An infinite chain with unequal bonds of BBi, with a cell of 9.6 bohr and model ions

The chain runs along x with period a = 9.6 bohr, and each cell holds B at (0, 0, 0) and Bi at (0.4, 0, 0), given as (x/a, y, z) with y and z in bohr. The atoms are clamped model ions, with Z = 3, r_c = 0.9 for B, and Z = 5, r_c = 1.1 for Bi. They repel as point charges, and attract an electron by −Z[erf(2r/r_c + 2) + erf(2r/r_c − 2)]/2r. Electrons, N = 8 per cell, move in all of three-dimensional space with kinetic energy p²/2 and repulsion 1/r (atomic units). Bound the ground-state energy per cell, e, in the limit of long periodic supercells. Then do the same for a second geometry (zigzag chain), with N = 8. That chain runs along x with period a = 7.3 bohr, and each cell holds B at (0, 1.1, 0) and Bi at (1/2, −1.1, 0), given as (x/a, y, z) with y and z in bohr.

Bounds are rounded outwards (lower ones down, upper ones up). Gaps, percentages and bounds on energy differences come from the printed numbers.

From below. Replace the repulsion by erf(r/s)/r with s = 2, which is smaller and has a positive Fourier transform. Its energy then lies above its tangent at any reference charge (Onsager). Neutralize each ion by Gaussian clouds ∝ exp(−r²/w²), with the charges B 1.7 (w = 1.7) + 1.3 (w = 2.6); Bi 5 (w = 2.1). The electrons become independent, and a cloud of charge q adds q erf(r/√(w² + s²))/r to its ion's potential, which makes it short-ranged:

r | 0.6 | 1 | 2 | 4 | 6
B | 0.30 | −0.74 | −0.49 | −0.041 | −0.0024
Bi | 1.1 | −0.12 | −0.80 | −0.064 | −0.0029

The constants per cell are −N/(s√π) = −2.257 for the electrons' self-energy, −5.363 for the clouds', and 0.576 from the leftover repulsions Σqq′ erfc(d/√(w² + w′² + s²))/d between sites at distance d. They come from these pairs, at unrounded d:

pair | d | number per cell | energy
B–Bi | 3.840 | 1 | 0.511
B–Bi | 5.760 | 1 | 0.064
others | – | – | 0.0007

Neumann walls can only lower the levels, so cut space at a centred tube of cross-section 12 × 12. Outside it the potential exceeds −0.0054, so nothing there lies below the Fermi level, −0.138. Each screened ion's potential is negative from the walls on, so adding its mirror images lowers the potential inside and makes it periodic. Those bands are certified with 3721 cosine and plane waves, where a Schur complement for the others costs 0.00089, and on 15 k-points, where concavity in k costs 0.0019. With both allowances they sum to at least −2.167, and the occupied ones, with all but the farthest waves' part of that complement, are:

band | parity | near k = 0 | sampled range | electrons | energy
1 | even in y, even in z | −0.509 | −0.509 to −0.503 | 2 | −1.012
2 | even in y, even in z | −0.243 | −0.310 to −0.243 | 2 | −0.561
3 | even in y, even in z | −0.169 | −0.169 to −0.017 | 0.54 | −0.086
4 | odd in y, even in z | −0.151 | −0.151 to −0.137 | 1.73 | −0.253
5 | even in y, odd in z | −0.151 | −0.151 to −0.137 | 1.73 | −0.253
The energies total −2.165. Concavity, the farthest waves and rounding take off another 0.002.

From above. Take Bloch orbitals that vanish on the walls (3204 waves, periodic parts frozen around each of 5 k-points). Confining the electric field to the tube can only raise its energy (Thomson), which bounds the electrostatics by an Ewald sum over mirror images, whose cores only repel. The freezing damps exchange at separation r by no more than a factor 1 − (r/26)², and what lies beyond is negative and dropped.

trial state | kinetic | ions and Hartree ≤ | exchange ≤ | e ≤ | time
unpolarized | 2.512 | −8.098 | −1.790 | −7.37 | 4 s

The lower bound depends on the clouds as follows, each with its own s. The sums list the three constants in the order above, and gaps are relative to the trial state's exchange energy.

clouds | s | constants + bands | e ≥ | gap to −7.37, over 1.790 | time
points (w = 0) | 2.9 | −1.556 − 6.615 + 0.252 − 2.163 | −10.09 | 152% | 16 s
B 3 (w = 2); Bi 5 (w = 2.1) | 2 | −2.257 − 5.405 + 0.536 − 2.086 | −9.22 | 103% | 12 s
B 1.7 (w = 1.7) + 1.3 (w = 2.6); Bi 5 (w = 2.1) | 2 | −2.257 − 5.363 + 0.576 − 2.167 | −9.22 | 103% | 11 s

At fixed clouds, s trades two losses, measured here in the best trial state: the dropped repulsion erfc(r/s)/r, mirror images included, and the energy of the density's fluctuations about its mean.

s | dropped repulsion | fluctuations | constants + bands | e ≥
0.9 | 0.165 | 3.37 | −5.015 − 6.203 + 0.350 − 0.467 | −11.34
1.4 | 0.400 | 1.73 | −3.224 − 5.856 + 0.430 − 0.993 | −9.65
2 | 0.802 | 0.946 | −2.257 − 5.363 + 0.576 − 2.167 | −9.22
2.5 | 1.21 | 0.633 | −1.805 − 4.943 + 0.736 − 3.376 | −9.39
3 | 1.65 | 0.451 | −1.505 − 4.544 + 0.927 − 4.649 | −9.78

The walls can also be moved in. The spreads are the electrons' uncertified rms y and z.

tube | potential outside ≥ | e ≥ (Neumann) | spread | e ≤ (Dirichlet) | spread
7 × 7 | −0.21 | −9.67 | 1.59, 1.59 | −6.82 | 1.29, 1.29
10 × 10 | −0.026 | −9.25 | 1.57, 1.57 | −7.32 | 1.48, 1.48
12 × 12 | −0.0054 | −9.22 | 1.55, 1.55 | −7.37 | 1.54, 1.54

So −9.22 ≤ e ≤ −7.37, a gap of 0.231 per electron. Per cell it is 103% of the trial exchange energy and 25% of the upper bound's size. Narrowing the tube to 7 × 7 costs 0.45 below and 0.55 above. At s = 2 the two losses make up 43.4% and 51.1% of the gap, and the band sum's allowances 0.2%, which leaves 5.3% for the rest.

The second chain. With s = 1.9 and the clouds B 1.7 (w = 1.9) + 1.3 (w = 2.3); Bi 5 (w = 2.1), the pair terms include 0.608 from 2 B–Bi at 4.262, 0.004 from 1 B–B at 7.300 and 0.012 from 1 Bi–Bi at 7.300. In a tube of 14 × 12, the floor outside is −0.0038 and the bands fill to −0.0886:

band | parity | near k = 0 | sampled range | electrons | energy
1 | even in z | −0.495 | −0.495 to −0.415 | 2 | −0.932
2 | even in z | −0.213 | −0.398 to −0.213 | 2 | −0.602
3 | even in z | −0.180 | −0.182 to −0.127 | 2 | −0.324
4 | odd in z | −0.148 | −0.148 to −0.089 | 2 | −0.246
The energies total −2.104. Concavity, the farthest waves and rounding take off another 0.003.

trial state | kinetic | ions and Hartree ≤ | exchange ≤ | e ≤ | time
unpolarized | 2.557 | −8.157 | −1.867 | −7.46 | 5 s

clouds | s | constants + bands | e ≥ | gap to −7.46, over 1.867 | time
points (w = 0) | 2.8 | −1.612 − 6.851 + 0.222 − 2.013 | −10.26 | 150% | 6 s
B 3 (w = 2); Bi 5 (w = 2.1) | 1.9 | −2.376 − 5.491 + 0.593 − 2.039 | −9.32 | 100% | 7 s
B 1.7 (w = 1.9) + 1.3 (w = 2.3); Bi 5 (w = 2.1) | 1.9 | −2.376 − 5.454 + 0.624 − 2.107 | −9.32 | 100% | 7 s

s | dropped repulsion | fluctuations | constants + bands | e ≥
0.85 | 0.157 | 3.58 | −5.310 − 6.232 + 0.358 − 0.461 | −11.65
1.3 | 0.370 | 1.88 | −3.472 − 5.935 + 0.445 − 0.897 | −9.86
1.9 | 0.790 | 0.984 | −2.376 − 5.454 + 0.624 − 2.107 | −9.32
2.4 | 1.24 | 0.639 | −1.881 − 5.034 + 0.831 − 3.407 | −9.50
2.8 | 1.64 | 0.474 | −1.612 − 4.707 + 1.031 − 4.537 | −9.83

tube | potential outside ≥ | e ≥ (Neumann) | spread | e ≤ (Dirichlet) | spread
9 × 7 | −0.19 | −9.64 | some at the floor | −7.05 | 1.67, 1.29
12 × 10 | −0.021 | −9.34 | 1.78, 1.61 | −7.43 | 1.82, 1.48
14 × 12 | −0.0038 | −9.32 | 1.75, 1.59 | −7.46 | 1.85, 1.53

So −9.32 ≤ e ≤ −7.46, a gap of 0.233 per electron. Per formula unit, the second energy minus the first lies between −1.95 and 1.76, though the upper bounds alone differ by −0.09.